The best order of 6 unequal line charges in a linear harmonic trap

6 classical particles move on the x axis: 2 of kind A (charge q = 2, trap energy 0.5x²), 2 of kind B (charge q = 3, trap energy 0.5x²), 1 of kind C (charge q = 4, trap energy 0.5x²) and 1 of kind D (charge q = 9, trap energy 0.5x²). A pair at distance r adds −qq′ ln r. Find the order in the ground state, and enclose its energy E₀.

Bounds, including the cost of other orders, are rounded outwards (lower ones down, upper ones up), and the closest rival's energy down and its slack up. Percentages come from the printed bounds.

Clusters first. Write each trap energy as kx²/2. The k total 6, so Lagrange's identity bounds the trap energy below by Σ_pairs kk′r²/12, and each pair can be minimized alone.
pair | number | energy | best r | minimum
AA | 1 | (1/12)r² − 4 ln r | 4.899 | −4.3561
AB | 4 | (1/12)r² − 6 ln r | 6 | −7.7506
AC | 2 | (1/12)r² − 8 ln r | 6.928 | −11.4848
AD | 2 | (1/12)r² − 18 ln r | 10.392 | −33.1392
BB | 1 | (1/12)r² − 9 ln r | 7.348 | −13.4504
BC | 2 | (1/12)r² − 12 ln r | 8.485 | −19.6600
BD | 2 | (1/12)r² − 27 ln r | 12.728 | −55.1826
CD | 1 | (1/12)r² − 36 ln r | 14.697 | −78.7550
So E₀ ≥ −366.50. The sum of a triple's three such pair energies has the minimum (certified as below) AAB −18.471 (×2), AAC −25.939 (×1), AAD −69.248 (×1), BAB −27.706 (×2), BAC −37.762 (×4), BAD −95.307 (×4), CAD −122.990 (×2), BBC −49.651 (×1), BBD −120.696 (×1), CBD −151.161 (×2). Each pair lies in 4 triples, and dividing the total by 4 gives E₀ ≥ −359.62. The 15 clusters of 4, divided by 6, give −353.19. The 6 clusters of 5, divided by 4, give −347.80.

In a fixed order each pair energy is convex in x′ − x, so it lies above its tangent at trial positions, a constant force qq′/r. The particles then decouple. With G the net force on one from the others, minimizing kx²/2 − Gx gives E ≥ E_trial − Σ (kx − G)²/(2k) for that whole order. Take CBAABD at −8.1, −4, −1.5, 0.3, 2.8, 10.5. For each later particle, a row gives the distance, the pair energy and the force on that particle.
C₁ | 4.1, −16.93184, 2.927 | 6.6, −15.09656, 1.212 | 8.4, −17.02585, 0.952 | 10.9, −28.66515, 1.101 | 18.6, −105.23382, 1.935
B₂ | 2.5, −5.49774, 2.4 | 4.3, −8.75169, 1.395 | 6.8, −17.2523, 1.324 | 14.5, −72.20201, 1.862
A₃ | 1.8, −2.35115, 2.222 | 4.3, −8.75169, 1.395 | 12, −44.72832, 1.5
A₄ | 2.5, −5.49774, 2.4 | 10.2, −41.80298, 1.765
B₅ | 7.7, −55.11295, 3.506
particle | G | kx | slack
C₁ | −8.127 | −8.1 | 0.00036
B₂ | −4.054 | −4 | 0.0015
A₃ | −1.505 | −1.5 | 1.3×10⁻⁵
A₄ | 0.404 | 0.3 | 0.0054
B₅ | 2.714 | 2.8 | 0.0037
D₆ | 10.568 | 10.5 | 0.0023
The rows' pair energies sum to −182.95322 − 103.70374 − 55.83116 − 47.30072 − 55.11295, and the trap adds 101.02000. The minimum for CBAABD is therefore in [−343.896, −343.881].

trial for CBAABD | lower | upper | gap/(Σ_pairs qq′)
equal spacing 3.7 from −9.25, matched to the equilibrium | −393 | −322 | 35%
equilibrium rounded to 0.1 | −343.896 | −343.881 | 0.0074%
equilibrium rounded to 0.01 | −343.885576 | −343.885509 | 3.3×10⁻⁵%
equilibrium rounded to 0.001 | −343.8855360 | −343.8855313 | 2.3×10⁻⁶%
Here Σ_pairs qq′ = 203. Measured from the final upper bound, the cluster bounds leave 11%, 7.8%, 4.6% and 1.9%.

The closest rival, CBBAAD, taken at −8.3, −4.2, −1.4, 0.8, 2.7, 10.3, has the unbalanced forces 0.0922, −0.0191, −0.145, 0.0064, 0.0971, 0.0684, so it can't go below its energy less its slack, −342.856 − 0.023 = −342.879. Certifying all 90 orders (up to reflection) at their equilibria, in interval arithmetic, took 0.1 s. The table has the lowest 14 and the highest two.
rank | order | spacings | E, at least
1 | CBAABD | 4.10, 2.52, 1.82, 2.46, 7.75 | −343.8855326
2 | CBBAAD | 4.06, 2.78, 2.23, 1.93, 7.60 | −342.87
3 | CBABAD | 4.09, 2.52, 2.17, 2.23, 7.59 | −342.53
4 | CABABD | 4.02, 2.07, 2.25, 2.47, 7.75 | −341.41
5 | CAABBD | 4.05, 1.85, 2.10, 2.81, 7.73 | −340.63
6 | CABBAD | 4.01, 2.06, 2.62, 2.22, 7.60 | −339.98
7 | BCAABD | 3.22, 3.05, 1.84, 2.47, 7.76 | −337.85
8 | BCBAAD | 3.17, 3.32, 2.24, 1.93, 7.62 | −336.74
9 | BCABAD | 3.20, 3.06, 2.20, 2.23, 7.61 | −336.44
10 | BBAACD | 3.10, 2.49, 1.81, 2.87, 8.00 | −335.43
11 | BBCAAD | 3.02, 2.97, 2.62, 1.94, 7.63 | −334.01
12 | BBACAD | 3.07, 2.49, 2.46, 2.52, 7.63 | −332.99
13 | BABACD | 3.02, 2.00, 2.26, 2.89, 7.99 | −332.67
14 | BACABD | 3.00, 2.22, 2.66, 2.50, 7.76 | −332.45
89 | ABBDCA | 1.87, 2.57, 4.50, 4.74, 1.90 | −266.26
90 | ABCDBA | 1.84, 2.76, 5.15, 3.91, 1.80 | −264.13
The first equilibrium's energy is at most −343.8855325. So −343.8855326 ≤ E₀ ≤ −343.8855325, and the ground state is CBAABD. Any inequivalent order costs at least 1.0 more, about 0.49% of Σ_pairs qq′.